Boundary terms in a cluster bound for the t–J model on the cross-linked ladder at n = 2/3

Spin-½ electrons move on an infinite one-dimensional lattice with sites A and B in each cell, and the operators c are projected so that no site is doubly occupied. Each cell's bonds, with the far end's cell offset in brackets, are of three types:
  α (legs): A–A(1), B–B(1), with t = −1, J = 1
  β (rungs): A–B, with t = −0.5, J = 0.25
  γ (diagonals): A–B(1), B–A(1), with t = −0.25, J = 0.06
Each site has five bonds.

  H = Σ_bonds [−t T_ij + J(S_i·S_j − (1/4) n_i n_j)],

with T_ij = Σ_σ (c†_iσ c_jσ + h.c.), n_i = n_i↑ + n_i↓ and S_i the spin at i. There are n = 2/3 electrons per site, or 4/3 per cell, and e is the ground-state energy per site.

Take the cluster A0 B0 A1 B1 A2 B2 A3, with sites numbered 1 to 7 in that order. Sites are named by position, so B1 is site B of cell 1. Which equalities between the means of equivalent operators raise its lower bound on e most, starting from equal weights?

Bounds are rounded outwards (lower ones down, upper ones up). Gaps and percentages come from the printed numbers.

Averaging a ground state over the lattice's symmetries keeps its energy and gives equivalent terms equal means. All sites are equivalent. So if a cluster operator h has the same total coefficient, for each type of term, as one cell of H − μ Σ n_i, then 2e − (4/3)μ = ⟨h⟩, which is at least the lowest level λ of h over all sectors of particle number and Sᶻ. Each bound has its own best μ, and a cluster's means refer to a mixture of the lowest states of h with the right density. The cluster has the bonds α 13 24 35 46 57, β 12 34 56, γ 14 23 36 45 67. Equal weights give
  h = 0.4(T_13 + T_24 + T_35 + T_46 + T_57) + (1/6)(T_12 + T_34 + T_56) + 0.1(T_14 + T_23 + T_36 + T_45 + T_67) + 0.4(S_1·S_3 + S_2·S_4 + S_3·S_5 + S_4·S_6 + S_5·S_7) − 0.1(n_1 n_3 + n_2 n_4 + n_3 n_5 + n_4 n_6 + n_5 n_7) + (1/12)(S_1·S_2 + S_3·S_4 + S_5·S_6) − (1/48)(n_1 n_2 + n_3 n_4 + n_5 n_6) + 0.024(S_1·S_4 + S_2·S_3 + S_3·S_6 + S_4·S_5 + S_6·S_7) − 0.006(n_1 n_4 + n_2 n_3 + n_3 n_6 + n_4 n_5 + n_6 n_7) − μ[(2/7)(n_1 + n_2 + n_3 + n_4 + n_5 + n_6 + n_7)],
and e ≥ −0.9732 at μ ≈ −0.12. The largest sector has 210 states. Some of the means that should agree are (uncertified)
  T_13 −0.549, T_24 −0.650, T_35 −0.522, T_46 −0.618, T_57 −0.626;
  S_1·S_3 −0.221, S_2·S_4 −0.228, S_3·S_5 −0.203, S_4·S_6 −0.264, S_5·S_7 −0.199;
  n_1 n_3 0.391, n_2 n_4 0.331, n_3 n_5 0.397, n_4 n_6 0.363, n_5 n_7 0.328;
  T_12 −0.248, T_34 −0.064, T_56 −0.101;
  n_1 n_2 0.412, n_3 n_4 0.462, n_5 n_6 0.448;
  T_14 −0.006, T_23 −0.006, T_36 −0.072, T_45 −0.023, T_67 −0.100;
  S_1·S_4 −0.009, S_2·S_3 −0.007, S_3·S_6 0.012, S_4·S_5 −0.0001, S_6·S_7 0.004;
  n_1 n_4 0.451, n_2 n_3 0.443, n_3 n_6 0.468, n_4 n_5 0.452, n_6 n_7 0.424;
  n_1 0.672, n_2 0.647, n_3 0.689, n_4 0.677, n_5 0.671, n_6 0.680, n_7 0.631.

Upper bounds come from trial states. Uncorrelated sites, filled at random, have energy −79/600. A Fermi sea with one fixed spin direction on each site in a quadrupled cell (a net spin of 0.08 per site, densities that differ by up to 0.53 on equivalent sites) gives e ≤ −0.6249. Matrix-product states of bond dimension 16, 40 and 100 give e ≤ −0.8366, −0.8536 and −0.8598. A gap is the distance from a lower bound to −0.8598, relative to the energy −79/600 + 0.8598 ≈ 0.7281 gained over the uncorrelated sites.

If operators F and G are equivalent in the lattice, a multiple of F − G may be added to h, and the best one forces ⟨F⟩ = ⟨G⟩. We write S_ij = ½ c†_i σ c_j + h.c. (σ being the Pauli matrices). For the five types of operator whose means disagree most, among simple ones on up to three orbitals, imposing just the most violated relation gives
  n_4 T_26 − n_3 T_15, with mean 0.364: e ≥ −0.9564;
  T_26 − T_15, with mean 0.309: e ≥ −0.9603;
  S_6·S_24 − S_5·S_13, with mean 0.244: e ≥ −0.9613;
  n_1 T_26 − n_2 T_15, with mean 0.220: e ≥ −0.9658;
  n_3 T_26 − n_4 T_15, with mean 0.216: e ≥ −0.9622.
Each step below makes such trials and keeps the best, reoptimizing all coefficients. An arrow is a translation, and ~ another symmetry.
step | F | G | their sites | ⟨F⟩, ⟨G⟩ before | both after | lower bound | its rise as a share of the starting gap
1 | n_4 T_26 | n_3 T_15 | B1 B0 B2 ~ A1 A0 A2 | 0.616, 0.252 | 0.413 | −0.9564 | 15%
2 | S_6·S_24 | S_7·S_35 | B2 B0 B1 ~ A3 A1 A2 | 0.433, 0.181 | 0.260 | −0.9507 | 5.0%
3 | T_56 | T_12 | A2 B2 → A0 B0 | −0.110, −0.398 | −0.193 | −0.9465 | 3.7%
4 | n_7 T_35 | n_2 T_46 | A3 A1 A2 ~ B0 B1 B2 | −0.446, −0.721 | −0.514 | −0.9407 | 5.1%
5 | n_5 T_14 | n_3 T_67 | A2 A0 B1 ~ A1 B2 A3 | 0.070, −0.143 | −0.003 | −0.9384 | 2.0%
6 | T_34 | T_56 | A1 B1 → A2 B2 | −0.098, −0.276 | −0.188 | −0.9349 | 3.1%
7 | S_1·S_24 | S_6·S_57 | A0 B0 B1 ~ B2 A2 A3 | 0.114, −0.035 | 0.045 | −0.9333 | 1.4%
8 | n_5 T_13 | n_6 T_24 | A2 A0 A1 ~ B2 B0 B1 | −0.427, −0.594 | −0.457 | −0.9325 | 0.7%
9 | T_45 | T_67 | B1 A2 → B2 A3 | 0.013, −0.104 | −0.014 | −0.9322 | 0.3%
10 | S_3·S_4 | S_1·S_2 | A1 B1 → A0 B0 | −0.0001, −0.053 | −0.007 | −0.9316 | 0.5%
11 | n_3 n_7 | n_1 n_5 | A1 A3 → A0 A2 | 0.421, 0.358 | 0.361 | −0.9310 | 0.5%
12 | n_3 T_46 | n_6 T_57 | A1 B1 B2 ~ B2 A2 A3 | −0.324, −0.463 | −0.388 | −0.9309 | 0.1%

Steps 1, 2, 4, 5, 7, 8, 11 and 12 bring in operators that h did not contain. Rounded to three decimals, the final certificate, at μ = −0.22, adds to h
  0.126(n_4 T_26 − n_3 T_15) + 0.113(S_6·S_24 − S_7·S_35) + 0.122(T_56 − T_12) + 0.073(n_7 T_35 − n_2 T_46) + 0.03(n_5 T_14 − n_3 T_67) + 0.105(T_34 − T_56) + 0.022(S_1·S_24 − S_6·S_57) + 0.015(n_5 T_13 − n_6 T_24) + 0.006(T_45 − T_67) + 0.051(S_3·S_4 − S_1·S_2) + 0.043(n_3 n_7 − n_1 n_5) + 0.003(n_3 T_46 − n_6 T_57).
With 0, 1, 2, … electrons the lowest levels are about 0.00, −0.60, −1.14, −1.563, −1.569, −1.568, −1.564, −1.20. The proved minimum gives e ≥ [−1.5688 − 0.22 × 4/3]/2 ≥ −0.9311. A separate certificate, not shown, has less rounded coefficients, and its own minimum over all particle numbers gives −0.9309.

Optimizing the weights of H's terms imposes 36 relations and gives −0.9318. Whole families add to that:
family | more relations | lower bound | share of that gap closed
+ T_ij | 4 | −0.9307 | 1.5%
+ n_k n_i n_j | 25 | −0.9308 | 1.4%
+ S_i·S_j | 4 | −0.9309 | 1.3%
+ n_i n_j | 4 | −0.9311 | 1.0%
+ the families on up to two orbitals together | 12 | −0.9291 | 3.8%
The single families' largest mismatches at the optimized weights are T_26 0.449 against T_37 0.361; n_3 n_5 n_7 0.147 against n_2 n_4 n_6 0.116; S_3·S_7 −0.094 against S_2·S_6 −0.155; n_3 n_7 0.406 against n_2 n_6 0.375.
The last row took 2 s from a warm start, and the twelve chosen relations reach 96% of its gain over their starting point.

The gap 0.0693 of the best bound splits among the terms of H by the difference of their uncertified means:
term | coefficient per site | mean in the bound | in the best trial state | part of the gap
T_ij on α bonds | 1 | −0.5606 | −0.5181 | 0.0425
S_i·S_j on α bonds | 1 | −0.2028 | −0.1834 | 0.0194
n_i n_j on α bonds | −0.25 | 0.3709 | 0.3827 | −0.0030
T_ij on β bonds | 0.25 | −0.2027 | −0.1469 | 0.0140
S_i·S_j on β bonds | 0.125 | −0.0073 | −0.0177 | −0.0013
T_ij on γ bonds | 0.25 | −0.0047 | −0.0139 | −0.0023
Three smaller terms, not listed, make up −0.00004.

Result: −0.9291 ≤ e ≤ −0.8598, a gap of 9.5%. The lower bound comes from adding the families on up to two orbitals together, by a separate certificate that is not shown. The best mean-field energy found, −0.6249, is too high by 0.2349 to 0.3042.